The best order of 6 unequal ions on a ring

6 classical particles move on a circle of radius 1: 3 of kind A (charge q = 1) and 3 of kind B (charge q = 4). A pair at chord distance r adds qq′/r. Find the order in the ground state, and enclose its energy E₀.

Bounds, including the cost of other orders, are rounded outwards (lower ones down, upper ones up), and the closest rival's energy down and its slack up. Percentages come from the printed bounds.

Clusters first. Each pair is best off diametrically opposite, which gives AA 3 × 0.5, AB 9 × 2, BB 3 × 8. So E₀ ≥ 43.5. The sum of a triple's three such pair energies has the minimum (certified as below) AAA 1.732 (×1), AAB 5.032 (×9), ABB 13.321 (×9), BBB 27.713 (×1). Each pair lies in 4 triples, and dividing the total by 4 gives E₀ ≥ 48.65. The 15 clusters of 4, divided by 6, give 52.79. The 6 clusters of 5, divided by 4, give 56.38.

In a fixed cyclic order a pair's angle θ stays between 0 and 2π, and with r = 2 sin(θ/2) its energy has a second derivative of at least (1/8)qq′. Under shifts δ with Σqδ = 0, the pairs' Taylor terms ½ × (1/8)qq′(δ − δ′)² add up to (15/16)Σqδ², as Σq = 15. So trial angles with net torques G (per radian) bound their whole order by E ≥ E_trial − Σ (4/15)G²/q. Take ABABAB at 0, 60, 120, 180, 240, 300 degrees. For each later particle, a row gives the distance, the pair energy and the torque on that particle, each calculated from the angles.
A₁ | 1, 4, 3.4641 | 1.73205, 0.57735, 0.16667 | 2, 2, 0 | 1.73205, 0.57735, −0.16667 | 1, 4, −3.4641
B₂ | 1, 4, 3.4641 | 1.73205, 9.2376, 2.66667 | 2, 2, 0 | 1.73205, 9.2376, −2.66667
A₃ | 1, 4, 3.4641 | 1.73205, 0.57735, 0.16667 | 2, 2, 0
B₄ | 1, 4, 3.4641 | 1.73205, 9.2376, 2.66667
A₅ | 1, 4, 3.4641
The torques on each particle cancel, so there is no slack.
The rows' pair energies sum to 11.1547 + 24.4752 + 6.57735 + 13.2376 + 4. The minimum for ABABAB is therefore in [59.4448, 59.4449].

trial for ABABAB | lower | upper | gap/E₀
equal spacing | 59.4448 | 59.4449 | only rounding
Measured from the final upper bound, the cluster bounds leave 27%, 18%, 11% and 5.2%.

The closest rival, AABABB, taken at 0, 35, 93, 153, 213, 302, has the torques 0.02332, 0.03118, −0.03288, −0.05082, 0.03193, −0.00275, so it can't go below its energy less its slack, 59.601 − 0.002 = 59.599. Certifying all 3 orders (up to rotation and reflection) at their equilibria, in interval arithmetic, took under 0.01 s.
rank | order | spacings, each to the nearest degree | E, at least
1 | ABABAB | 60, 60, 60, 60, 60, 60 | 59.4448
2 | AABABB | 35, 58, 60, 60, 89, 58 | 59.601
3 | AAABBB | 34, 34, 57, 89, 89, 57 | 59.825
The first equilibrium's energy is at most 59.4449. So 59.4448 ≤ E₀ ≤ 59.4449, and the ground state is ABABAB. Any inequivalent order costs at least 0.15 more, about 0.25% of E₀.